Two qubits, and two modes with transverse and longitudinal coupling

With Pauli matrices X, Y, Z and untruncated oscillators a and b, in units of a's quantum,
H = 0.25(Z₁ + Z₂) + a†a + 2b†b + (0.3X₁ + 0.15X₂)(a + a†) + 0.4Z₂(b + b†).
Bound the ground energy E from below, by sums of squares and by constraints on the ground state's moments.

Bounds are rounded outwards (lower ones down, upper ones up). Gaps and percentages come from the printed numbers, unless stated otherwise.

H is real and commutes with Z₁Z₂(−1)^(a†a). A Ritz state with up to 6 quanta gives E ≤ −0.66152421, which is S ≈ 0.162 below the uncoupled level at −0.500. Dropping the squares A†A with A = 0.3X₁ + 0.15X₂ + a and 2A†A with A = 0.2Z₂ + b leaves −0.1925 + 0.25(Z₁ + Z₂) − 0.09X₁X₂, so E ≥ −0.7006, a gap of 0.24 S.

Any other squares A†A may be dropped too, if what remains acts on the qubits alone. Letting A combine a, a†, b, b† and qubit operators of the same symmetry gives −0.6646, closing 92% of that gap. Further terms in A, the best pair first, with the runners-up in brackets:
X₂b and X₂b†: −0.6632, 96% closed (in their place, the pair with X₂a would reach about −0.6632 and that with iY₂b −0.6632).
Z₁a and Z₁a†: −0.66194, 99% closed (in their place, the pair with X₁X₂a would reach about −0.66202 and that with Z₁Z₂a −0.66212).
iY₂b and iY₂b†: −0.66165, 99.7% closed (in their place, the pair with iZ₁Y₂b would reach about −0.66166 and that with Z₁X₂b −0.66177).

Pruned and rounded, such a certificate is H = R + Σ Qᵢⱼvᵢ†vⱼ, with Q positive semidefinite and given by its lower triangle:
v = (X₁, iY₁, X₂, iY₂, a, a†, Z₁a, X₂b),
Q = [0.158; −0.102, 0.095; 0.047, −0.026, 0.071; −0.031, 0.033, −0.058, 0.139; 0.259, −0.044, 0.13, −0.025, 0.975; 0.041, −0.044, 0.02, −0.025, 0, 0.024; 0, 0, 0, 0, 0, 0, 0.001; 0, 0, 0, −0.4, 0, 0, 0, 2].
Expanding reproduces H's terms with oscillators, here up to adjoints:
X₁a: 0.259 + 0.041 = 0.3
X₂a: 0.13 + 0.02 = 0.15
Z₂b: 0.4
a†a: 0.975 + 0.024 + 0.001 = 1
b†b: 2
iY₁a: 0.044 − 0.044 = 0
iY₂a: 0.025 − 0.025 = 0
What remains is R = −0.487 + 0.046Z₁ + 0.134Z₂ − 0.094X₁X₂ − 0.066Y₁Y₂, whose lowest eigenvalue gives E ≥ −0.67. This short version closes 78% of the first gap.

Allowing every A that is linear in the oscillators is the same as minimizing ⟨H⟩ over moments of degree 2 with all ⟨A†A⟩ ≥ 0, and gives −0.661548. An eigenstate also has ⟨[H, O]⟩ = 0, which that optimum violates. Of the most violated cases, these four gain most, with shares from unrounded bounds:
[H, Z₂b] = −0.4 − 2Z₂b − 0.3i(Y₂ab + Y₂a†b) has the mean 2.6e-4. Imposed alone, it closes under 1% of what is left.
[H, X₁X₂b] = 0.4iX₁Y₂ − 2X₁X₂b + 0.5i(X₁Y₂b + Y₁X₂b) + 0.8i(X₁Y₂b² + X₁Y₂b†b) has the mean −3.1e-4. Imposed alone, it closes under 1% of what is left.
[H, Z₁Z₂b] = −0.4Z₁ − 2Z₁Z₂b − 0.6i(Y₁Z₂ab + Y₁Z₂a†b) − 0.3i(Z₁Y₂ab + Z₁Y₂a†b) has the mean −2.4e-4. Imposed alone, it closes under 1% of what is left.
[H, iX₁Y₂b] = 0.4X₁X₂ + 0.5(X₁X₂b − Y₁Y₂b) − 2iX₁Y₂b − 0.3(X₁Z₂ab + X₁Z₂a†b) + 0.8(X₁X₂b² + X₁X₂b†b) has the mean 2.6e-4. Imposed alone, it closes under 1% of what is left.
A ground state has ⟨O†[H, O]⟩ ≥ 0 as well, since O cannot lower its energy. The cases that limit the fourth moments are
O = a²: ⟨0.6X₁a†²a + 0.3X₂a†²a + 2a†²a²⟩ ≤ 0.
O = ab: ⟨0.4Z₂a†b†a + 0.3X₁a†b†b + 0.15X₂a†b†b + 3a†b†ab⟩ ≤ 0.
O = b²: ⟨0.8Z₂b†²b + 4b†²b²⟩ ≤ 0.

In the table O runs over the products whose commutator fits the degree, and ⟨Oᵢ†[H, Oⱼ]⟩ is a positive matrix.
constraints | moments | lower bound | gap/S | time
degree 2: squares | 65 | −0.661548 | 1.5e-4 | 10 ms
and [H, O] | 65 | −0.661540 | 9.7e-5 | 20 ms
and O†[H, O] | 65 | −0.661540 | 9.7e-5 | 30 ms
degree 4: squares alone | 291 | −0.661548 | 1.5e-4 | 0.1 s
and O†[H, O] for O = a², ab, b² | 291 | −0.66152438 | 1.0e-6 | 0.1 s
and [H, O] | 291 | −0.66152426 | 3.1e-7 | 0.2 s
and O†[H, O] | 291 | −0.66152423 | 1.2e-7 | 0.5 s
Squares of degree 4 alone gain nothing, as their quartic terms cannot cancel. The solver's residuals are bounded with the ground state's ‖aᵏψ‖ ≤ 0.45ᵏ and ‖bᵏψ‖ ≤ 0.2ᵏ, which follow from taking those powers for O. Maximizing ⟨H⟩ under the last row's constraints gives E ≤ −0.6615242 with no trial state.

With ⟨H⟩ held below the Ritz bound, the sixth row encloses these moments of the equal mixture of ground states:
moment | first row's optimum (uncertified) | proved
⟨Z₁⟩ | −0.904 | [−0.9044, −0.9043]
⟨Z₂⟩ | −0.966 | [−0.9659, −0.9658]
⟨X₁a⟩ | −0.232 | [−0.2317, −0.2316]
⟨X₂a⟩ | −0.137 | [−0.1369, −0.1368]
⟨Z₂b⟩ | −0.195 | [−0.1951, −0.1950]
⟨a²⟩ | 0.090 | [0.0900, 0.0901]
⟨a†a⟩ | 0.065 | [0.0652, 0.0653]
⟨b†b⟩ | 0.038 | [0.0384, 0.0385]